Hydrogen in a spherical cavity: hypervirial bounds

In atomic units, H = −½∇² − 1/r acts in the 3D continuum region r < 10, with ψ = 0 at r = 10. Use moments of the density to locate E, the lowest level with ℓ = 3, and its force on the wall at r = R = 10, meaning −∂E/∂R at fixed potential. Levels are counted within that sector.

Bounds, including intermediate ones, are rounded outwards (lower ones down, upper ones up), and the e at which the search starts is rounded down. Gaps come from the printed numbers.

With r = 10x and e = 200E, u = r × (radial function) obeys −u″ + Qu = eu, where Q = 12/x² − 20/x. Let ∫u² dx = 1 and w = u′(1)². For g(0) = 0, the commutator with g∂ + ∂g gives ⟨Dg⟩ = g(1)w, where Dg = ½g‴ + 2(e − Q)g′ − Q′g. So
  g = x: w = 2e + 20⟨1/x⟩
  g = x²: w = 4e⟨x⟩ − 24⟨1/x⟩ + 60
  g = x³: w = 6e⟨x²⟩ − 45 + 100⟨x⟩
  g = x⁴: w = 8e⟨x³⟩ − 60⟨x⟩ + 140⟨x²⟩
  g = x⁵: w = 10e⟨x⁴⟩ − 66⟨x²⟩ + 180⟨x³⟩
  g = x⁶: w = 12e⟨x⁵⟩ − 60⟨x³⟩ + 220⟨x⁴⟩
  g = x⁷: w = 14e⟨x⁶⟩ − 39⟨x⁴⟩ + 260⟨x⁵⟩
  g = x⁸: w = 16e⟨x⁷⟩ + 300⟨x⁶⟩
If Dg > 0 inside and g(1) ≤ 0, the two sides have opposite signs, so no level has that e. Dg is linear in e, so checking two energies excludes all between. The windows below are placed knowing the levels, from local-energy bounds.

Removing the wall at r = 10 lowers every level, to the Coulomb level n = 3 + 1 = 4, so E ≥ −1²/(2·4²) = −0.03125. The search therefore starts at e = −7.

g = x − 3x² + 2x³ has g(1) = 0 and
  x·Dg = e(2x − 12x² + 12x³) + 92 − 270x + 200x².
At e = −7 that is 92 − 284x + 284x² − 84x³, which stays above 3.3 on 0 < x < 1, coming closest near x = 0.75.
At e = 0 that is 92 − 270x + 200x², which stays above 0.87 on 0 < x < 1, coming closest near x = 0.68.
This excludes −7 ≤ e ≤ 0.

g = x − 4x³ + 3x⁴ has g(1) = 0 and
  x·Dg = e(2x − 24x³ + 24x⁴) + 20 + 180x − 580x² + 420x³.
At e = 0 that is 20 + 180x − 580x² + 420x³, which stays above 5.6 on 0 < x < 1, coming closest near x = 0.72.
At e = 5 that is 20 + 190x − 580x² + 300x³ + 120x⁴, which stays above 0.35 on 0 < x < 1, coming closest near x = 0.72.
This excludes 0 ≤ e ≤ 5.

g = 3x − 24x² + 91x³ − 160x⁴ + 126x⁵ − 36x⁶ has g(1) = 0 and
  x·Dg = e(6x − 96x² + 546x³ − 1280x⁴ + 1260x⁵ − 432x⁶) + 636 − 5535x + 18700x² − 30716x³ + 24840x⁴ − 7920x⁵.
At e = 5 that is 636 − 5505x + 18220x² − 27986x³ + 18440x⁴ − 1620x⁵ − 2160x⁶, which stays above 4.5 on 0 < x < 1, coming closest near x = 0.38.
At e = 11 that is 636 − 5469x + 17644x² − 24710x³ + 10760x⁴ + 5940x⁵ − 4752x⁶, which stays above 0.42 on 0 < x < 1, coming closest near x = 0.69.
This excludes 5 ≤ e ≤ 11.

g = 6x − 94x² + 629x³ − 2218x⁴ + 4329x⁵ − 4675x⁶ + 2611x⁷ − 588x⁸ has g(1) = 0 and
  x·Dg = e(12x − 376x² + 3774x³ − 17744x⁴ + 43290x⁵ − 56100x⁶ + 36554x⁷ − 9408x⁸) + 2376 − 33945x + 195980x² − 596234x³ + 1059720x⁴ − 1130329x⁵ + 678860x⁶ − 176400x⁷.
At e = 31 that is 2376 − 33573x + 184324x² − 479240x³ + 509656x⁴ + 211661x⁵ − 1060240x⁶ + 956774x⁷ − 291648x⁸, which stays above 0.63 on 0 < x < 1, coming closest near x = 0.55.
At e = 41 that is 2376 − 33453x + 180564x² − 441500x³ + 332216x⁴ + 644561x⁵ − 1621240x⁶ + 1322314x⁷ − 385728x⁸, which stays above 0.42 on 0 < x < 1, coming closest near x = 0.48.
This excludes 31 ≤ e ≤ 41.

Local-energy bounds show that the lowest level is the only one between e = 11 and 31, with the next Δ ≈ 52.9 higher. For each degree of g, linear programs extend chains of excluded windows inwards from those two values until the steps become small, each aimed part of the way to the known level and checked exactly. On what is left, any g with g(1) = 1 puts w between the extremes of Dg.
degree | new windows | e ≥ | e ≤ | gap/Δ | w ≥ | w ≤ | seconds
4 | 0 | 11 | 31 | 0.38 | 52 | 97 | 0.06
6 | 3 | 12 | 31 | 0.36 | 57 | 97 | 0.1
8 | 10 | 16.3 | 19.0 | 0.051 | 64.6 | 70.4 | 0.3
10 | 11 | 17.54 | 17.80 | 0.0049 | 67.27 | 67.82 | 0.4
12 | 13 | 17.639 | 17.655 | 3.0e-4 | 67.474 | 67.507 | 0.6
14 | 13 | 17.64801 | 17.64868 | 1.3e-5 | 67.4926 | 67.4942 | 0.8
The best of these give 0.0882400 ≤ E ≤ 0.0882434, and the force w/(2R³) = w/2000 lies between 0.03374630 and 0.03374710.

The eigenfunction has e ≈ 17.65, ⟨1/x⟩ ≈ 1.610, ⟨x⟩ ≈ 0.6535 and ⟨x²⟩ ≈ 0.4453 (uncertified), so the first relation reads w ≈ 35.30 + 32.20 ≈ 67.5.